Quantum Max Cut on a graph with 6 vertices and 11 edges, with weights

On 6 qubits, hᵢⱼ = (1 − SWAPᵢⱼ)/2 projects on a singlet. Bound the top eigenvalue λ of Σ w hᵢⱼ over the 11 edges:
w = 3 on 1–4, 1–6, 2–3, 2–5
w = 2 on 3–5, 4–6
w = 1 on 1–2, 3–4, 3–6, 4–5, 5–6

Bounds are rounded outwards (lower ones down, upper ones up). Percentages come from the printed bounds, and the share of λ that the matching achieves is rounded down.

Any state's score bounds λ from below. A maximum cut, {1,3,5} | {2,4,6}, misses 3–5, 4–6, and scores 17/2 as a product state. Singlets on the matching 1–6, 2–5, 3–4 leave 1/4 on the other edges, and score 7 + 14/4 = 10.5.

From above, a star of d edges has Σh ≤ (d+1)/2, so the positive parts of 2⟨h⟩ − 1 form a fractional matching. Its dual, yᵢ + yⱼ ≥ w with y = 2 on {1,2} and 1 on {3,4,5,6}, gives λ ≤ (21 + 8)/2 = 14.5.

Squares of Hermitian operators are nonnegative, and expand by h² = h and {hᵢⱼ, hᵢₖ} = (hᵢⱼ + hᵢₖ − hⱼₖ)/2. Images are under the 8 symmetries generated by (4 6) and (1 2)(3 4)(5 6).
  (8 − h₁₂ − 5(h₁₄ + h₁₆))² = 64 − 10h₁₂ − 40(h₁₄ + h₁₆) − 2.5(h₂₄ + h₂₆) − 12.5h₄₆, weight 15, 2 images
  (9 − 5(h₁₄ + h₄₆) − 4(h₃₄ + h₄₅))² = 81 − 32.5(h₁₄ + h₄₆) − 28(h₃₄ + h₄₅) − 10(h₁₃ + h₁₅ + h₃₆ + h₅₆) − 12.5h₁₆ − 8h₃₅, weight 4, 4 images
  (3 − 2(h₁₄ + h₁₆ + h₄₆))² = 9 − 6(h₁₄ + h₁₆ + h₄₆), weight 22, 2 images
The weighted sum is ≥ 0, with constant 2×15×64 + 4×4×81 + 2×22×9 = 3612. Dropping non-edges, each coefficient of −h should reach 304w:
  1–2: 2×15×10 = 300, short by 4
  1–4, 1–6, 2–3, 2–5: 15×40 + 4×32.5 + 4×12.5 + 22×6 = 912
  3–4, 3–6, 4–5, 5–6: 2×4×28 + 2×4×10 = 304
  3–5, 4–6: 15×12.5 + 2×4×8 + 2×4×32.5 + 22×6 = 643.5
Since h ≤ 1, λ ≤ (3612 + 4)/304 < 11.8948.

Diagonalization certifies 11.77200 ≤ λ ≤ 11.77201. Measured from the lower end, the stars are 23% off and these squares 1.0%. At level k of a hierarchy, a semidefinite program finds the best sum of squares of degree-k polynomials in Paulis or swaps:
  Pauli level 1 (5 moments): λ ≤ 15.0001, 27% off
  swap level 1 (16 moments): λ ≤ 11.77201, <0.001% off
  Pauli level 2 (16 moments): λ ≤ 11.77201, <0.001% off
  swap level 2 (21 moments): λ ≤ 11.77201, <0.001% off

Total spin 3 scores 0. For each lower total spin S, the top eigenvalue, and its bound from swap level 1 with ⟨hS²⟩ = S(S+1)⟨h⟩ imposed:
  S = 2, irrep [5,1], dimension 6 − 1 = 5: x/2 ≈ 5.886, where x² − 15x + 38 = 0; bound 5.887
  S = 1, irrep [4,2], dimension 15 − 6 = 9: x/2 ≈ 10.203, where x³ − 39x² + 450x − 1440 = 0; bound 10.214
  S = 0, irrep [3,3], dimension 20 − 15 = 5: x/2 ≈ 11.772, where x² − 30x + 152 = 0; bound 11.773
Only S = 0 has a bound reaching λ.

By the printed squares alone, the matching achieves 10.5/11.8948 ≥ 88.2% of λ.